Replacing the long-range repulsion in a C₁₁H₁₁ radical with one square by a short-range lower bound

The molecule is C₁₁H₁₁, with the SMILES [CH2]C(=C)C=C1C(=C)C=C1C=C. Its 11 carbons, numbered in that order, have one π orbital each, and the 11 bonds are 1–2–3, 4–5–6–7, 8–9–10–11, 2–4, 5–9 and 6–8. The Hamiltonian is H = −t Σ hᵢⱼ + U Σ nᵢ↑nᵢ↓ + Σ Vᵢⱼ(nᵢ − 1)(nⱼ − 1), where hᵢⱼ = Σσ (c†ᵢσ cⱼσ + h.c.) hops along a bond. Here t = 2.4 eV and U = 11.13 eV. The geometry is idealized as flat, with bonds of 1.4 Å, regular rings, radial bonds from the rings and 120° angles in the chains; 1–2–4–5, 2–4–5–9 and 5–9–10–11 are trans. The last sum has each pair of atoms once. At r Å apart, Vᵢⱼ is the Mataga–Nishimoto form U/(1 + Ur/14.4) rounded to 0.01 eV, which at the shortest distances gives 5.35 eV at 1.40 Å, 4.40 eV at 1.98 Å and 3.91 eV at 2.39 Å.

E₀ is the lowest energy of this finite Pariser–Parr–Pople model with 11 π electrons. How much of the repulsion can a short-range model keep, while staying below it as an operator?

Bounds are rounded outwards (lower ones down, upper ones up), and the uniform repulsion W is rounded down. Errors come from the printed numbers.

Up to one-body terms the repulsion is ½Σᵢⱼ Vᵢⱼnᵢnⱼ, with Vᵢᵢ = U. Some of its rows are:
atom 1: 11.13, 5.35, 3.87, 3.87, 2.88, 2.49, 2.43, 2.09, 2.29, 2.04, 1.71
atom 2: 5.35, 11.13, 5.35, 5.35, 3.87, 3.28, 3.13, 2.59, 2.83, 2.38, 1.95
atom 3: 3.87, 5.35, 11.13, 3.87, 3.52, 3.53, 3.91, 2.64, 2.64, 2.16, 1.83
atom 4: 3.87, 5.35, 3.87, 11.13, 5.35, 3.71, 3.08, 3.08, 3.71, 3.08, 2.38
atom 5: 2.88, 3.87, 3.52, 5.35, 11.13, 5.35, 3.71, 4.40, 5.35, 3.71, 2.83
atom 6: 2.49, 3.28, 3.53, 3.71, 5.35, 11.13, 5.35, 5.35, 4.40, 3.08, 2.59

Put xᵢ = nᵢ − 1, so that Σxᵢ = 0; all eigenvalues below are on such neutral vectors. If V − W is positive semidefinite on them, dropping ½x·(V − W)x can only lower the energy. This is Onsager's argument, and it leaves the repulsion W and a one-body potential. The simpler model's ground state, tried in the full H, also gives an upper bound. A uniform on-site W can be as large as V's least eigenvalue, 4.481 eV, whose charge pattern is (0.05, −0.22, 0.10, 0.31, −0.53, 0.43, −0.15, −0.30, 0.45, −0.23, 0.09). With W = 4.48 eV, the dropped term's mean in H's numerical ground state is spread over V's eigenvectors as follows.

eigenvalue v | ⟨x²⟩ along it | ½(v − 4.48)⟨x²⟩
4.481 | 0.5312 | 0.0003
4.884 | 0.4711 | 0.095
5.136 | 0.4502 | 0.148
5.604 | 0.4182 | 0.235
6.139 | 0.3914 | 0.325
6.773 | 0.1914 | 0.219
7.380 | 0.1972 | 0.286
8.990 | 0.1597 | 0.360
11.549 | 0.0848 | 0.300
15.358 | 0.0471 | 0.256

A small semidefinite program then chooses, for each of three ranges, a W that is positive semidefinite on neutral vectors and makes that mean nearly least, and V − W ⪰ 0 is checked exactly after rounding. The longest-ranged W is not shown. The table has each entry where some W isn't 0.

atom or pair | V | W on-site | W up to one bond
1 | 11.13 | 7.34 | 6.53
2 | 11.13 | 3.70 | 6.41
3 | 11.13 | 5.89 | 6.60
4 | 11.13 | 5.44 | 6.23
5 | 11.13 | 3.83 | 5.14
6 | 11.13 | 3.84 | 6.12
7 | 11.13 | 5.81 | 6.15
8 | 11.13 | 5.11 | 6.12
9 | 11.13 | 4.34 | 5.46
10 | 11.13 | 4.08 | 6.95
11 | 11.13 | 6.48 | 7.85
1–2 | 5.35 | 0 | 0.91
2–3 | 5.35 | 0 | 1.12
2–4 | 5.35 | 0 | 0.88
4–5 | 5.35 | 0 | 0.49
5–6 | 5.35 | 0 | 0.48
5–9 | 5.35 | 0 | 0.36
6–7 | 5.35 | 0 | 0.90
6–8 | 5.35 | 0 | 0.75
8–9 | 5.35 | 0 | 0.41
9–10 | 5.35 | 0 | 0.85
10–11 | 5.35 | 0 | 1.74

Each interacting model's energy is certified by Barta's inequality in Lieb's cone of spin-reflection-positive states, in about 1.1 s. The best determinant found gives −16.722 eV, which is 2.023 eV above the last row's upper bound. Errors are measured from that bound, as shares of this correlation energy.

W | largest eigenvalue of V − W | dropped term's mean in H's state | Σ⟨nᵢ↑nᵢ↓⟩ in the simpler model | E₀ ≥ | E₀ ≤ | lower bound's error
none (Hartree) | 15.36 | 8.815 | 2.62 | −31.081 | −14.786 | 610%
uniform on-site | 10.88 | 2.224 | 1.76 | −21.290 | −18.357 | 126%
on-site | 10.24 | 1.663 | 1.66 | −20.622 | −18.490 | 93%
up to one bond | 7.29 | 0.767 | 1.57 | −19.574 | −18.675 | 41%
up to two bonds | 4.64 | 0.355 | 1.51 | −19.117 | −18.727 | 18%
all of V | 0.00 | 0.000 | 1.47 | −18.746 | −18.745 | –

Cutting V off in the fluctuations x, while keeping the one-body potential, isn't safe. Taking U alone or U and the bonds' Vᵢⱼ as W leaves least eigenvalues of −6.65 and −8.33 eV in V − W, and gives energies of about −12.938 and −18.952 eV, the first of which is above E₀.